Temple and Schur bounds for Mn₂Cr₂ as a square

Sites 1, 3 are Mn²⁺ (s = 5/2); sites 2, 4 are Cr³⁺ (s = 3/2). H = Σ J Sᵢ·Sⱼ over 4 bonds (model values, cm⁻¹):
J = 12 on 2–3, 3–4
J = 10 on 1–2, 1–4
Bound E(S), the lowest energy of total spin S, and find the ground state's spin.

Bounds are rounded outwards (lower ones down, upper ones up), and the squared elements w and the terms of Schur's sum are rounded up. Errors and differences come from the printed numbers.

With S(…) summing spins, H is H₀ = 10 S(1,3)·S(2,4) plus V = 2 S₂·S₃ + 2 S₃·S₄. If S(1,3) and S(2,4) have spins a and b, H₀ has Kambe's levels ε = −5 a(a+1) − 5 b(b+1) + 5 S(S+1). Piece by piece,
  2 S₃·S(2,4) ≥ −2×(5/2)×(3 + 1) = −20
So V ≥ −20.

By Weyl, a sector's nth level is at least its nth ε − 20; ρ is this bound for n = 2. Its first Kambe state has ⟨H⟩ = η ≥ E, where each bond of V adds J × projection factors × the dot product of the groups it joins. V's squared elements w to other states follow from 6j symbols, and only nonzero ones are listed. Temple gives E ≥ η − Σw/(ρ − η) if η < ρ. The Schur complement gives E ≥ L if L < ρ and Σ w/(ε − 20 − L) ≤ η − L.

S = 2, 14 multiplets: (a, b) = (5, 3) at ε = −180, (4, 3) at −130, (4, 2) at −100, (3, 3) at −90, …
  η = −180 + 2×(1/2)×(1/2)×(−18) + 2×(1/2)×(1/2)×(−18) = −198, and ρ = −150.
  To (4, 3) at −130: w = (2 + 2)²×11/24 < 7.334
  Temple: E ≥ −198 − 7.334/48 ≥ −198.153.
  Schur: L = −198.153 works, as 7.334/48.153 ≤ 0.1524 ≤ 0.153.

S = 1, 10 multiplets: (a, b) = (4, 3) at ε = −150, (3, 3) at −110, (2, 3) at −80, (3, 2) at −80, …
  η = −150 + 2×(1/2)×(1/2)×(−15) + 2×(1/2)×(1/2)×(−15) = −165, and ρ = −130.
  To (3, 3) at −110: w = (2 + 2)²×15/28 < 8.572
  Temple: E ≥ −165 − 8.572/35 ≥ −165.245.
  Schur: L = −165.244 works, as 8.572/35.244 ≤ 0.2433 ≤ 0.244.

S = 3, 15 multiplets: (a, b) = (5, 3) at ε = −150, (5, 2) at −120, (4, 3) at −100, (4, 2) at −70, …
  η = −150 + 2×(1/2)×(1/2)×(−15) + 2×(1/2)×(1/2)×(−15) = −165, and ρ = −140.
  To (4, 3) at −100: w = (2 + 2)²×25/24 < 16.67
  Temple: E ≥ −165 − 16.67/25 ≥ −165.667.
  Schur: L = −165.368 works, as 16.67/45.368 ≤ 0.3675 ≤ 0.368.

Diagonalization certifies −198.133595 ≤ E(2) ≤ −198.133594. Errors from that upper end, relative to η − E ≈ −198 + 198.133594 = 0.133594, with Schur and Ritz keeping the lowest Kambe states exactly:
  Weyl: ≥ −200 (1397%)
  Temple: ≥ −198.153 (15%)
  1 state: ≥ −198.153 (15%), ≤ −198 (100%)
  2 to 3 states: ≥ −198.133666 (0.054%), ≤ −198.13301 (0.44%)
  6 states: ≥ −198.133595 (<0.01%), ≤ −198.133594 (<0.01%)
Second-order perturbation theory, −198 − 7.334/50 ≈ −198.147, is too low by 10% of η − E.

For other spins Weyl gives E(0) ≥ −140 from (3, 3), E(4) ≥ −130 from (5, 3), E(5) ≥ −80 from (5, 3), and no less for the rest. So S = 2 is lowest, by between −165.368 + 198.133594 = 32.765594 and −165 + 198.133595 = 33.133595 cm⁻¹.